Eight protons in the 0k17/2 shell with a 1/r repulsion: bounds on the lowest I = 17 level

Eight protons occupy one j = 17/2 orbit, a finite basis of 18 states. In MeV,
H = 2 n₀ + 1.78 n₂ + 1.62 n₄ + 1.51 n₆ + 1.44 n₈ + 1.39 n₁₀ + 1.37 n₁₂ + 1.38 n₁₄ + 1.46 n₁₆,
where n_J counts the pairs of angular momentum J = 0, 2, …, 16. The pair energies are the matrix elements of 1/r between oscillator orbitals, scaled and rounded. Bound E, the lowest of the 62 levels with total spin I = 17.

Bounds are rounded outwards (lower ones down, upper ones up), and the certificate's collected terms down. Gaps and percentages come from the printed numbers.

⟨H⟩ depends only on the mean n_J ≥ 0, so minimizing it under any conditions that every state obeys bounds E from below. There are 8·7/2 = 28 pairs, so E ≥ 28·1.37 = 38.36. Written as a sum over pairs, I² fixes X = 6 n₂ + 20 n₄ + 42 n₆ + 72 n₈ + 110 n₁₀ + 156 n₁₂ + 210 n₁₄ + 272 n₁₆ at I(I + 1) + 8·6·j(j + 1) = 306 + 3876 = 4182. These sum rules give 38.440, at n₁₀ = 93/23 and n₁₂ = 551/23.

The square of the rank-k multipole operator (k = 2, …, 17) can't be negative. Recoupled into pairs, it is G_k = 8 + 2 Σ R_k(J) n_J ≥ 0, with R_k(J) = −18{17/2 17/2 J; 17/2 17/2 k} (a 6j symbol). With v particles unpaired (the seniority), the quasi-spin Casimir gives n₀ = (8 − v)(12 − v)/36. The levels divide into 4 with v = 4, 22 with v = 6 and 36 with v = 8, so n₀ ≤ 8/9.

Of these 17 inequalities the minimum violates five. Each step imposes the violated one that raises the bound most. Only the closest runners-up are named, and bounds come from the unrounded minima.
1. G₂ = 8 + (6460 n₀ + 5749 n₂ + 4195 n₄ + 2050 n₆ − 290 n₈ − 2285 n₁₀ − 3251 n₁₂ − 2360 n₁₄ + 1360 n₁₆)/3230 is −19.0 there. Imposing G₂ ≥ 0 gives E ≥ 39.707, at n₈ ≈ 4.68, n₁₀ ≈ 15.42 and n₁₆ ≈ 7.90. In its place, G₁₂ (which was −6.6) would give 38.729, G₁₁ (which was −6.3) would give 38.560 and G₆ (which was −7.2) would give 38.548.
2. G₁₄ ≈ 8 + 2 n₀ − 0.7307 n₂ + 0.0619 n₄ + 0.518 n₆ − 0.6431 n₈ − 0.4883 n₁₀ − 0.0918 n₁₂ − 0.0053 n₁₄ − 0.0001 n₁₆ is −2.54 there. Imposing G₁₄ ≥ 0 gives E ≥ 39.726, at n₆ ≈ 0.629, n₈ ≈ 12.85, n₁₄ ≈ 11.60 and n₁₆ ≈ 2.92. In its place, G₅ (which was −10) would give 39.712, G₄ (which was −0.30) would give 39.711 and G₁₃ (which was −1.8) would give 39.708.
3. G₄ = 8 + (14212 n₀ + 9229 n₂ + 763 n₄ − 5474 n₆ − 5126 n₈ + 935 n₁₀ + 5489 n₁₂ + 440 n₁₄ − 6256 n₁₆)/7106 is −3.61 there. Imposing G₄ ≥ 0 gives E ≥ 39.730, at n₆ ≈ 1.57, n₈ ≈ 4.22, n₁₀ ≈ 12.46, n₁₄ ≈ 3.40 and n₁₆ ≈ 6.35. In its place, G₈ (which was −0.54) would give 39.728.
4. G₅ ≈ 8 − 2 n₀ − 0.983 n₂ + 0.4206 n₄ + 0.8345 n₆ + 0.0042 n₈ − 0.7209 n₁₀ − 0.0181 n₁₂ + 0.707 n₁₄ − 0.9303 n₁₆ is −3.16 there. Imposing G₅ ≥ 0 gives E ≥ 39.738, at n₆ ≈ 2.11, n₈ ≈ 4.32, n₁₀ ≈ 11.00, n₁₄ ≈ 4.88 and n₁₆ ≈ 5.69.
Now all 17 hold, and G₁₄ is no longer tight. For a certificate, subtract the conditions with rounded multipliers, collect terms, and give all 28 pairs the lowest coefficient:
H ≥ H − 0.0901 G₂ − 0.0136 G₄ − 0.00262 G₅ + 0.000107 (X − 4182)
≥ −1.29804 + 1.79784 n₀ + 1.60518 n₂ + 1.50255 n₄ + 1.46560 n₆ + 1.46559 n₈ + 1.46560 n₁₀ + 1.46691 n₁₂ + 1.46560 n₁₄ + 1.46557 n₁₆
≥ −1.29804 + 28·1.46557 ≥ 39.737. The unrounded certificate, which isn't printed, proves the stronger 39.738.
Leaving out one group at a time, the linear program falls to 38.715 without the even-rank G_k and to 39.730 without the odd-rank G_k, and can spare seniority.

Trial states in this sector bound E from above. One of greatest G₂, with n_J ≈ 0.31, 1.61, 2.25, 2.90, 3.05, 2.83, 2.98, 4.37, 7.69, gives E ≤ 41.190. The best I = 17 vector in 519 determinants (80 ms), with n_J ≈ 0.005, 0.22, 1.08, 2.45, 4.17, 5.33, 5.15, 3.93, 5.67, gives E ≤ 40.015. The best vector's excess of 0.278 MeV over 39.737 comes from the certificate's terms (multiplier times value in the unrounded state), led by 0.0901·1.55 for G₂ (50%), 0.0136·3.45 for G₄ (17%), 0.03698·1.08 for n₄ (14%), 0.13961·0.218 for n₂ (11%) and 0.00262·3.86 for G₅ (4%).

For O of the form a†a†a† (T1) or a†a†a (T2), the three-body terms of O†O + OO† ≥ 0 cancel, which leaves 46 matrix conditions on the n_J, of size ≤ 9. Step 4 violates 24, above all T2 at rank 9/2. That one implies 73 n₀ + 12 n₂ − n₄ + 60 n₆ + 9 n₈ − 24 n₁₀ + 90 n₁₂ − 8 n₁₄ − 32 n₁₆ ≥ 0, where step 4 has −320, and this cut alone gives 39.743. With all 46, a minimum (uncertified) has n_J ≈ 0.00, 0.11, 0.87, 2.37, 4.16, 6.23, 5.44, 2.70, 6.11.
conditions | E ≥ | gap | time
sum rules | 38.440 | 334% | <1 ms
linear program | 39.738 | 59% | 1 ms
+ T1 | 39.863 | 32% | 30 ms
+ T2 | 39.948 | 14% | 80 ms
Gaps to the upper bound are shares of the 0.472 MeV of binding below 40.487, the mean energy of all states. So 39.948 ≤ E ≤ 40.015 MeV, with the lower bound from the T2 row, whose own certificate isn't printed.

Nearby spins have these numbers of levels, two lower bounds and upper bound.
I | levels | linear program | + T1, T2 | E ≤
13 | 74 | 39.752 | 39.973 | 40.034
14 | 80 | 39.749 | 39.967 | 40.038
15 | 69 | 39.745 | 39.961 | 40.029
16 | 74 | 39.742 | 39.955 | 40.015
17 | 62 | 39.738 | 39.948 | 40.015
18 | 64 | 39.734 | 39.941 | 40.004
19 | 53 | 39.730 | 39.933 | 39.991
20 | 54 | 39.726 | 39.925 | 39.991
A further trial vector, of unrestricted spin, puts the ground state at or below 39.729. Run on all 40 possible spins, listed or not, the linear program leaves 20 ≤ I ≤ 40 for it, the least bound among the rest being 39.730 at I = 19. Adding T1 and T2 leaves I = 38 or 40, the least bound among the rest being 39.732 at I = 37.